Hydrogen in a lens-shaped cavity and an electric field

Hard paraboloids keep an electron to r + z < 4 and r − z < 6, with H = −½∇² − 1/r + 0.05z, in atomic units. Enclose E, the lowest level with L_z = 0, in the 3D continuum.

Bounds are rounded outwards (lower ones down, upper ones up), as are the least and greatest ratios before they are added. Gaps come from the printed numbers.

The cavity runs from z = −3 to 2, so the free atom gives E ≥ −0.5 − 0.15.

With ξ = r + z, η = r − z and ψ = f(ξ)g(η), r(H − ε)ψ/ψ = α(ξ) + β(η) − 1, where
  αf = −ξf″ − f′ + (0.0125ξ² − ½εξ)f,
  βg = −ηg″ − g′ + (−0.0125η² − ½εη)g.
For positive f and g that vanish at the wall, min α + min β ≥ 1 proves E ≥ ε, and max α + max β ≤ 1 proves E ≤ ε, since (H − ε)ψ/ψ then has one sign (Barta). Put ξ = 4t in f and η = 6t in g, with derivatives in t from now on. When a quotient's numerator and denominator are expanded in t^j(1 − t)^(n − j), it is a weighted mean of the ratios of their coefficients.

At ε = −0.6:
  αf = −0.25t f″ − 0.25f′ + (1.2t + 0.2t²)f, and a finite α needs f″(1) = −f′(1),
  f = (1 − t)(5 − 6t + 4t² − t³) = 5 − 11t + 10t² − 5t³ + t⁴,
  α = (2.75 − 1.25t − 2.2t² + 3.6t³ − 0.4t⁴ − 0.2t⁵)/(5 − 6t + 4t² − t³),
  with ratios 2.75/5 ≈ 0.5500, 12.5/19 ≈ 0.6579, 20.3/30 ≈ 0.6767, 17/25 ≈ 0.6800, 8.95/11 ≈ 0.8136, 2.3/2 ≈ 1.1500.
  12βg = −2t g″ − 2g′ + (21.6t − 5.4t²)g, and a finite β needs g″(1) = −g′(1),
  g = (1 − t)(7 − 12t + 11t² − 5t³ + t⁴) = 7 − 19t + 23t² − 16t³ + 6t⁴ − t⁵,
  β = (38 + 5.2t − 155t² + 252.4t³ − 167.4t⁴ + 48.6t⁵ − 5.4t⁶)/[12(7 − 12t + 11t² − 5t³ + t⁴)],
  with ratios 38/84 ≈ 0.4524, 233.2/360 ≈ 0.6478, 441/672 ≈ 0.6563, 444.4/708 ≈ 0.6277, 281.8/444 ≈ 0.6347, 105/156 ≈ 0.6731, 16.4/24 ≈ 0.6833.
Since 0.550 + 0.452 > 1, E ≥ −0.6.

At ε = −0.3:
  αf = −0.25t f″ − 0.25f′ + (0.6t + 0.2t²)f,
  f = (1 − t)(5 − 5t + 2t²) = 5 − 10t + 7t² − 2t³,
  α = (2.5 − 1.5t − 2t² + 0.2t³ + 0.4t⁴)/(5 − 5t + 2t²),
  with ratios 2.5/5 ≈ 0.500, 8.5/15 ≈ 0.567, 8.5/17 ≈ 0.500, 1.7/9 ≈ 0.189, −0.4/2 ≈ −0.200.
  6βg = −t g″ − g′ + (5.4t − 2.7t²)g,
  g = (1 − t)(5 − 7t + 7t² − 4t³ + t⁴) = 5 − 12t + 14t² − 11t³ + 5t⁴ − t⁵,
  β = (12 − 17t + 3.7t² + 31.7t³ − 40.5t⁴ + 16.2t⁵ − 2.7t⁶)/[6(5 − 7t + 7t² − 4t³ + t⁴)],
  with ratios 12/30 ≈ 0.400, 55/138 ≈ 0.399, 98.7/282 ≈ 0.350, 116.5/324 ≈ 0.360, 86.8/216 ≈ 0.402, 32.1/78 ≈ 0.412, 3.4/12 ≈ 0.283.
Since 0.57 + 0.42 < 1, E ≤ −0.3.

Polynomials fitted to flatten α and β do better, and are checked exactly. Numerical solutions guide the fits and each ε. The ranges are taken at ε ≈ E, and gaps are relative to the free level's binding 1/2. Degrees 2 and 3 gave no enclosure.
degree | range of α | range of β | lower | upper | relative gap | seconds
4 | 0.039 | 0.10 | −0.66 | −0.35 | 0.62 | 0.1
6 | 2.7e-4 | 0.0039 | −0.4267 | −0.4217 | 0.010 | 0.1
8 | 3.0e-7 | 6.7e-5 | −0.423783 | −0.423703 | 1.6e-4 | 0.2
11 | 1.8e-10 | 7.4e-8 | −0.423739427 | −0.423739339 | 1.8e-7 | 0.2
α and β approach the separation constants 0.5450 and 0.4550 (uncertified).

Varying the limit on r + z:
limit on r + z | lower | upper
2.8 | −0.29694 | −0.29693
3.6 | −0.39626 | −0.39625
4 | −0.42374 | −0.42373
5.6 | −0.47088 | −0.47087